The head of the 3 ← 0 band of ²⁷Al²⁹Si

For the ⁴Σ⁻ state of ²⁷Al²⁹Si, with electron spin ignored, let ρ = r/(2.427 Å) > 0 be the scaled bond length and z = 1 − 1/ρ. At rotational quantum number J, in cm⁻¹,

H_J = 0.2048(−d²/dρ² + J(J + 1)/ρ²) + V, V = 175900z² − 187000z³ − 132000z⁴ − 204000z⁵ + 4500000z⁶.

The constant B = 0.2048 belongs to the reduced mass 13.972 u. V was fitted to CCSD(T)/def2-TZVPP energies from 2.15 to 2.90 Å (rms error 1 cm⁻¹ about its unrounded minimum) and made to keep a single well outside that range; the rounded numbers define H_J.

Its eigenvalues are E(v, J), v = 0, 1, …. The R branch has lines R(J) = E(3, J + 1) − E(0, J). Find a J at which they stop rising and turn back, and prove it. All claims are about this model, not about experiment.

Bounds, including derived ones, are rounded outwards (lower ones down, upper ones up). Widths come from the rounded bounds, not all of which are printed.

An uncertified grid solution has rotational constants B₀ = 0.204114 and B₃ = 0.199974. With m = J + 1 the lines are then near 1116.10 + 0.404088m − 0.00414m², highest at J ≈ 47.8. The centrifugal term −4Dm³, with D = 0.2048²/175900 = 2.38×10⁻⁷, moves this to 47.0, and the grid's own lines peak at J = 47. A proof needs opposite signs for

R(47) − R(46) = E(3, 48) − E(3, 47) − E(0, 47) + E(0, 46),
R(48) − R(47) = E(3, 49) − E(3, 48) − E(0, 48) + E(0, 47).

Upper bounds alone decide neither. Sharp lower bounds up to v = 3 need a rough one on v = 4. Sturm's theorem gives V ≥ 137000(z − 0.002)² − 3 on z < 1. This Kratzer potential has the exact levels 137000·0.998²·(1 − g/n²) − 3, with g = 137000/0.2048 = 668945.313 and n = v + ½ + √(g + (J + ½)²). Hence E(4, 46) ≥ 1918.6 (n = 823.711549), E(4, 47) ≥ 1937.4 (n = 823.768920), E(4, 48) ≥ 1956.5 (n = 823.827506) and E(4, 49) ≥ 1976 (n = 823.887309).

At J = 48, the 4 functions ρ^(913.7 + k) exp(−904ρ), k = 0, 1, 2, 3, have Ritz values θ = 668.0828, 1040.7445, 1409.6995, 1775.0491, rounded up. The residuals (H − θᵢ)φᵢ of the Ritz vectors have the Gram matrix

G ≈ [4.67516, −25.0960, 1.89673, 1.94605; −25.0960, 137.757, −40.8842, 13.9810; 1.89673, −40.8842, 350.902, −106.169; 1.94605, 13.9810, −106.169, 679.981].

The distances to 1956.5 are d = 1288.42, 915.756, 546.801, 181.451. Lehmann's lower bounds are the eigenvalues of the matrix form of Temple's formula,

θᵢδᵢⱼ − Gᵢⱼ/√(dᵢdⱼ) ≈ [668.0791, 0.0231, −0.0023, −0.0040; 0.0231, 1040.5940, 0.0578, −0.0343; −0.0023, 0.0578, 1409.0577, 0.3371; −0.0040, −0.0343, 0.3371, 1771.3016],

namely E(0, 48) ≥ 668.0791, E(1, 48) ≥ 1040.5939, E(2, 48) ≥ 1409.0574 and E(3, 48) ≥ 1771.3019.

The table's first two rows take their upper bounds from ρ^913.7 to ρ^916.7, times exp(−904ρ), and each later row adds one power at either end. Widths of enclosures are relative to 2B = 0.4096, the spacing of lines near the band's origin. Bounds that are not printed are kept to 7 decimals. Lehmann's times leave out optimizing the Kratzer potential and the exponents.

lower bounds | width of E(0, 48) | width of E(3, 48) | R(47) − R(46) | R(48) − R(47) | time
Kratzer | 6630% | 35500% | [−173, 173] | [−173, 173] | 200 ms
Lehmann, 4 functions | 0.90% | 915% | [−3.8, 3.8] | [−3.8, 3.8] | 30 ms
Lehmann, 6 functions | 0.0025% | 888% | [−3.7, 3.7] | [−3.7, 3.7] | 30 ms
Lehmann, 8 functions | 2.4×10⁻⁵% | 1.6% | [−0.003, 0.011] | [−0.012, 0.002] | 30 ms
Lehmann, 10 functions | 2.4×10⁻⁵% | 0.039% | [0.00358, 0.00389] | [−0.00503, −0.00468] | 40 ms
Lehmann, 12 functions | 2.4×10⁻⁵% | 0.0011% | [0.0037383, 0.0037476] | [−0.0048540, −0.0048445] | 50 ms

Both signs are first decided with 10 functions. The last row gives

J | E(0, J) | E(3, J + 1) | R(J)
46 | [629.5027993, 629.5027994] | [1755.3468229, 1755.3468274] | [1125.8440235, 1125.8440281]
47 | [648.5903207, 648.5903208] | [1774.4380872, 1774.4380918] | [1125.8477664, 1125.8477711]
48 | [668.0796003, 668.0796004] | [1793.9225175, 1793.9225222] | [1125.8429171, 1125.8429219]

So the R branch of ²⁷Al²⁹Si turns back at J = 47, about 9.75 cm⁻¹ above the band's origin. The rigid estimate 47.8 is 1 line too late, and the corrected one, 47.0, names the right line.

Gaps and ratios use the printed bounds unless stated. Intermediate decimals and uncertified values are each rounded from full precision, but the formula for the lines and both estimates of J use the printed constants.